Seven quantum particles joined as a network of 12 bonds: bounds from springs

Seven distinguishable particles of mass 1 move in the three-dimensional continuum at zero total momentum. They are bonded along 12, 13, 14, 15, 23, 24, 25, 35, 45, 47, 56, 67, and H = Σpᵢ²/2mᵢ + Σ_bonds v(r), with ħ = 1. Bound the ground-state energy E for v = ln r and v = r⁴.

Bounds are rounded outwards (lower ones down, upper ones up), and the constants in their formulas in the safe direction; error margins can move even an exact value by one in its last digit. Percentages come from the printed numbers.

If the kinetic energy is at least Σap², with each p conjugate to its bond, then E is at least the sum of the lowest levels e(a) of ap² + v. The naive split divides each particle's 1/2m equally among its bonds. Any springs kr²/2 on the bonds give a split that wastes nothing: if their ground state has ⟨r²⟩ = (3/2)D on a bond, then a = kD²/2 and p = Σₗ⟨rₗ·r⟩pₗ/⟨r²⟩ (optimized Hall–Post). In the tables D, a and e are rounded down in turn, and sums count each bond of a row. For k = 1 the normal modes' z = ω² solve (z − 5)(z² − 8z + 14)(z³ − 11z² + 34z − 26) = 0, and are 1.14, 2.59, 3.68, 5, 5.41, 6.18, so Σω = ΣD ≈ 11.64.
bonds | naive a | D | a
12 | 1/8 + 1/8 = 1/4 | 0.89442 | 0.39999
13, 23 | 1/8 + 1/6 = 7/24 | 0.95835 | 0.45921
14, 24 | 1/8 + 1/8 = 1/4 | 0.92445 | 0.42730
15, 25 | 1/8 + 1/10 = 9/40 | 0.86969 | 0.37818
35 | 1/6 + 1/10 = 4/15 | 0.93724 | 0.43920
45 | 1/8 + 1/10 = 9/40 | 0.88355 | 0.39033
47 | 1/8 + 1/4 = 3/8 | 1.12814 | 0.63634
56 | 1/10 + 1/4 = 7/20 | 1.10992 | 0.61596
67 | 1/4 + 1/4 = 1/2 | 1.18568 | 0.70291

For v = ln r, scaling gives e(a) ≥ 1.04433 + (ln a)/2. The best springs obey k ∝ 1/D, solved by iteration (0.05 s) and rounded.
bond | naive e | e at k = 1 | tuned k | D | a | e
12 | 0.3511 | 0.5861 | 0.97 | 0.91669 | 0.40755 | 0.5955
13 (×2) | 0.4282 | 0.6552 | 0.89 | 1.00336 | 0.44799 | 0.6428
14 (×2) | 0.3511 | 0.6191 | 0.93 | 0.96147 | 0.42985 | 0.6221
15 (×2) | 0.2985 | 0.5581 | 1 | 0.89160 | 0.39747 | 0.5830
35 | 0.3834 | 0.6329 | 0.91 | 0.98112 | 0.43798 | 0.6315
45 | 0.2985 | 0.5739 | 0.96 | 0.92586 | 0.41146 | 0.6003
47 | 0.5539 | 0.8183 | 0.65 | 1.37405 | 0.61360 | 0.8001
56 | 0.5194 | 0.8020 | 0.67 | 1.33765 | 0.59941 | 0.7884
67 | 0.6977 | 0.8680 | 0.59 | 1.50681 | 0.66979 | 0.8439
Summing over bonds gives E ≥ 4.9596 (naive), 7.9460 (k = 1) and 7.9555 (tuned k). Parabolas α + 0.558 kr²/2 that touch v lie above it, so envelope theory gives Σα + (3/2)Σω ≤ −1.5482 + 16.0602 × √0.558, and E ≤ 10.4487. A Gaussian with variances sD has ⟨H⟩ ≤ 4.0151/s + 6 ln s + 4.6450, so E ≤ 8.2349 at s = 0.669. Write it as exp(−ρ²/4s). Any function of this hyperradius ρ sees at most −0.89225∇² + 12 ln ρ − 12.357 in 18 dimensions, the operator that reproduces those terms, so E ≤ 8.1803.
Thus 7.9555 ≤ E ≤ 8.1803. Relative to ⟨T⟩ = 6, the three splits fall short by 54%, 3.9% and 3.7%, and the envelope misses by 38%. Tuning the springs closes 4% of the gap left at k = 1.

For v = r⁴, scaling gives e(a) ≥ 3.79967 a^(2/3). The best springs obey k ∝ D, solved by iteration (0.05 s) and rounded.
bond | naive e | e at k = 1 | tuned k | D | a | e
12 | 1.507 | 2.06274 | 0.82 | 0.98176 | 0.39517 | 2.04613
13 (×2) | 1.671 | 2.26162 | 0.87 | 1.03714 | 0.46791 | 2.29009
14 (×2) | 1.507 | 2.15559 | 0.84 | 1.00870 | 0.42733 | 2.15569
15 (×2) | 1.405 | 1.98706 | 0.8 | 0.95695 | 0.36630 | 1.94522
35 | 1.574 | 2.19543 | 0.85 | 1.01728 | 0.43981 | 2.19746
45 | 1.405 | 2.02939 | 0.81 | 0.96337 | 0.37587 | 1.97896
47 | 1.975 | 2.81107 | 0.97 | 1.15563 | 0.64770 | 2.84442
56 | 1.887 | 2.75072 | 0.96 | 1.14188 | 0.62586 | 2.78012
67 | 2.393 | 3.00385 | 1 | 1.19564 | 0.71477 | 3.03754
Summing over bonds gives E ≥ 19.907 (naive), 27.66174 (k = 1) and 27.66663 (tuned k). Parabolas α + 3.72 kr²/2 that touch v lie below it, so envelope theory gives Σα + (3/2)Σω ≥ −7.887 + 16.339 × √3.72, and E ≥ 23.626. A Gaussian with variances sD has ⟨H⟩ ≤ 4.0850/s + 195.21 s², so E ≤ 28.016 at s = 0.219. Functions of its hyperradius see at most −0.90778∇² + 0.54226 ρ⁴ in 18 dimensions, so E ≤ 27.924.
Thus 27.66663 ≤ E ≤ 27.924. Relative to the best upper bound, the three splits fall short by 29%, 0.94% and 0.92%, and the envelope misses by 15%. Tuning the springs closes 2% of the gap left at k = 1.